Positive operators on three qubits: is AB + BA ≥ 0?

X, Y, Z are Pauli matrices, and a string is a product of them. Show that A and B are nonnegative, and decide whether AB + BA ≥ 0, as it would be for numbers.
  (a) A = 4 − 2X₁X₂ − X₂Z₃ − 2Y₂Y₃; B = 8 − 3X₁X₂ − Z₁X₂ + 4Z₁Z₂
  (b) A = 7 − 4X₁X₂ + 2X₂Z₃ + Y₂Y₃; B = 6 − 4X₁X₂ − 2Z₁X₂ − Z₁Z₂
  (c) A = 6 + X₁X₂ − X₂Z₃ − 4Y₂Y₃; B = 5 − X₁X₂ + 3Z₁X₂ − Z₁Z₂
  (d) A = 4 + 2X₁X₂ + X₂Z₃ − Y₂Y₃; B = 6 + X₁X₂ + 4Z₁X₂ − Z₁Z₂

Bounds are rounded outwards (lower ones down, upper ones up).

(a) A sum Σ aP of mutually anticommuting strings squares to Σ a², so it is at least −√(Σ a²). Splitting the terms into such groups,
  −2X₁X₂ − 2Y₂Y₃ ≥ −√(4 + 4) = −2√2
  −X₂Z₃ ≥ −1
and A ≥ 3 − 2√2 ≥ 0.17. Likewise
  −Z₁X₂ + 4Z₁Z₂ ≥ −√(1 + 16) = −√17
  −3X₁X₂ ≥ −3
and B ≥ 5 − √17 ≥ 0.87. If A and B commuted, that would settle it. But AB − BA = −4iY₁ + 8iZ₁Y₂Z₃ − 12iX₁Z₂Y₃ − 4iZ₁Z₂Y₃ − 16iZ₁X₂Y₃.

Anticommuting pairs drop out of the symmetric product: AB + BA = 76 + 16Y₁Y₂ − 56X₁X₂ + 6X₁Z₃ + 2Z₁Z₃ − 16X₂Z₃ − 32Y₂Y₃ − 8Z₁X₂ + 32Z₁Z₂. The question is whether M = AB + BA = 76 + 2H is nonnegative, where H = 8Y₁Y₂ − 28X₁X₂ + 3X₁Z₃ + Z₁Z₃ − 8X₂Z₃ − 16Y₂Y₃ − 4Z₁X₂ + 16Z₁Z₂.

Take the state (unnormalized, with Z = 1 on ↑):
  2|↑↑↑⟩ + 6|↑↓↑⟩ + 2|↑↓↓⟩ + 7|↓↑↑⟩ + 5|↓↑↓⟩ + 3|↓↓↑⟩ − 3|↓↓↓⟩ on sites 1, 2 and 3, with ⟨X₁X₂⟩ = 29/34, ⟨X₁Z₃⟩ = 19/34, ⟨Y₁Y₂⟩ = 23/34, ⟨Z₁X₂⟩ = ⟨Z₁Z₃⟩ = 3/34, ⟨Z₁Z₂⟩ = −23/34, ⟨X₂Z₃⟩ = 12/17, ⟨Y₂Y₃⟩ = 8/17
This gives ⟨H⟩ = 8·(23/34) − 28·(29/34) + 3·(19/34) + 3/34 − 8·(12/17) − 16·(8/17) − 4·(3/34) + 16·(−23/34) = −698/17 ≤ −41.0588. Then ⟨M⟩ = 76 + 2·(−698/17) = −104/17 ≤ −6.1176, so the inequality is false. M's least eigenvalue (uncertified) is about −6.228.

(b) Grouping the terms,
  −4X₁X₂ + Y₂Y₃ ≥ −√(16 + 1) = −√17
  2X₂Z₃ ≥ −2
and A ≥ 5 − √17 ≥ 0.87. Likewise
  −4X₁X₂ − 2Z₁X₂ ≥ −√(16 + 4) = −2√5
  −Z₁Z₂ ≥ −1
and B ≥ 5 − 2√5 ≥ 0.52. But AB − BA = −16iY₁ + 4iZ₁Y₂Z₃ + 8iX₁Z₂Y₃ + 4iZ₁Z₂Y₃ − 2iZ₁X₂Y₃.

Now AB + BA = 116 − 8Y₁Y₂ − 104X₁X₂ − 16X₁Z₃ − 8Z₁Z₃ + 24X₂Z₃ + 12Y₂Y₃ − 28Z₁X₂ − 14Z₁Z₂. The question is whether M = AB + BA = 116 + 2H is nonnegative, where H = −4Y₁Y₂ − 52X₁X₂ − 8X₁Z₃ − 4Z₁Z₃ + 12X₂Z₃ + 6Y₂Y₃ − 14Z₁X₂ − 7Z₁Z₂.

Take the state:
  7|↑↑↑⟩ + 3|↑↑↓⟩ − 3|↑↓↑⟩ + 2|↑↓↓⟩ − 4|↓↑↑⟩ + |↓↑↓⟩ + 7|↓↓↑⟩ + 2|↓↓↓⟩ on sites 1, 2 and 3, with ⟨X₁X₂⟩ = 46/47, ⟨X₁Z₃⟩ = −112/141, ⟨Y₁Y₂⟩ = −82/141, ⟨Z₁X₂⟩ = 22/141, ⟨Z₁Z₂⟩ = 27/47, ⟨Z₁Z₃⟩ = −5/47, ⟨X₂Z₃⟩ = −38/47, ⟨Y₂Y₃⟩ = −16/141
This gives ⟨H⟩ = −4·(−82/141) − 52·(46/47) − 8·(−112/141) − 4·(−5/47) + 12·(−38/47) + 6·(−16/141) − 14·(22/141) − 7·(27/47) = −8231/141 ≤ −58.3758. Then ⟨M⟩ = 116 + 2·(−8231/141) = −106/141 ≤ −0.7517, so the inequality is false. M's least eigenvalue is about −1.057.

(c) Grouping the terms,
  X₁X₂ − 4Y₂Y₃ ≥ −√(1 + 16) = −√17
  −X₂Z₃ ≥ −1
and A ≥ 5 − √17 ≥ 0.87. Likewise
  3Z₁X₂ − Z₁Z₂ ≥ −√(9 + 1) = −√10
  −X₁X₂ ≥ −1
and B ≥ 4 − √10 ≥ 0.83. But AB − BA = −6iY₁ − 2iZ₁Y₂Z₃ − 8iX₁Z₂Y₃ + 24iZ₁Z₂Y₃ + 8iZ₁X₂Y₃.

Now AB + BA = 58 + 2Y₁Y₂ − 2X₁X₂ + 2X₁Z₃ − 6Z₁Z₃ − 10X₂Z₃ − 40Y₂Y₃ + 36Z₁X₂ − 12Z₁Z₂. The question is whether M = AB + BA = 58 + 2H is nonnegative, where H = Y₁Y₂ − X₁X₂ + X₁Z₃ − 3Z₁Z₃ − 5X₂Z₃ − 20Y₂Y₃ + 18Z₁X₂ − 6Z₁Z₂.

Take the state:
  4|↑↑↑⟩ + 7|↑↑↓⟩ + 3|↑↓↑⟩ − 6|↑↓↓⟩ − |↓↑↑⟩ + |↓↑↓⟩ + 2|↓↓↓⟩ on sites 1, 2 and 3, with ⟨X₁X₂⟩ = 5/58, ⟨X₁Z₃⟩ = 1/58, ⟨Y₁Y₂⟩ = −23/58, ⟨Z₁X₂⟩ = −16/29, ⟨Z₁Z₂⟩ = 11/58, ⟨Z₁Z₃⟩ = −14/29, ⟨X₂Z₃⟩ = 26/29, ⟨Y₂Y₃⟩ = 47/58
This gives ⟨H⟩ = −23/58 − 5/58 + 1/58 − 3·(−14/29) − 5·(26/29) − 20·(47/58) + 18·(−16/29) − 6·(11/58) = −1785/58 ≤ −30.7758. Then ⟨M⟩ = 58 + 2·(−1785/58) = −103/29 ≤ −3.5517, so the inequality is false. M's least eigenvalue is about −3.654.

(d) Grouping the terms,
  2X₁X₂ − Y₂Y₃ ≥ −√(4 + 1) = −√5
  X₂Z₃ ≥ −1
and A ≥ 3 − √5 ≥ 0.76. Likewise
  4Z₁X₂ − Z₁Z₂ ≥ −√(16 + 1) = −√17
  X₁X₂ ≥ −1
and B ≥ 5 − √17 ≥ 0.87. But AB − BA = −16iY₁ + 2iZ₁Y₂Z₃ + 2iX₁Z₂Y₃ + 8iZ₁Z₂Y₃ + 2iZ₁X₂Y₃.

Now AB + BA = 52 + 4Y₁Y₂ + 32X₁X₂ + 2X₁Z₃ + 8Z₁Z₃ + 12X₂Z₃ − 12Y₂Y₃ + 32Z₁X₂ − 8Z₁Z₂. The question is whether M = AB + BA = 52 + 2H is nonnegative, where H = 2Y₁Y₂ + 16X₁X₂ + X₁Z₃ + 4Z₁Z₃ + 6X₂Z₃ − 6Y₂Y₃ + 16Z₁X₂ − 4Z₁Z₂.

Take the state:
  7|↑↑↑⟩ − 2|↑↑↓⟩ − 6|↑↓↑⟩ − |↑↓↓⟩ + 2|↓↑↑⟩ − 4|↓↓↑⟩ + |↓↓↓⟩ on sites 1, 2 and 3, with ⟨X₁X₂⟩ = −28/37, ⟨X₁Z₃⟩ = 26/37, ⟨Y₁Y₂⟩ = 12/37, ⟨Z₁X₂⟩ = −64/111, ⟨Z₁Z₂⟩ = 29/111, ⟨Z₁Z₃⟩ = 61/111, ⟨X₂Z₃⟩ = −104/111, ⟨Y₂Y₃⟩ = 34/111
This gives ⟨H⟩ = 2·(12/37) + 16·(−28/37) + 26/37 + 4·(61/111) + 6·(−104/111) − 6·(34/111) + 16·(−64/111) − 4·(29/111) = −2918/111 ≤ −26.2882. Then ⟨M⟩ = 52 + 2·(−2918/111) = −64/111 ≤ −0.5765, so the inequality is false. M's least eigenvalue is about −0.737.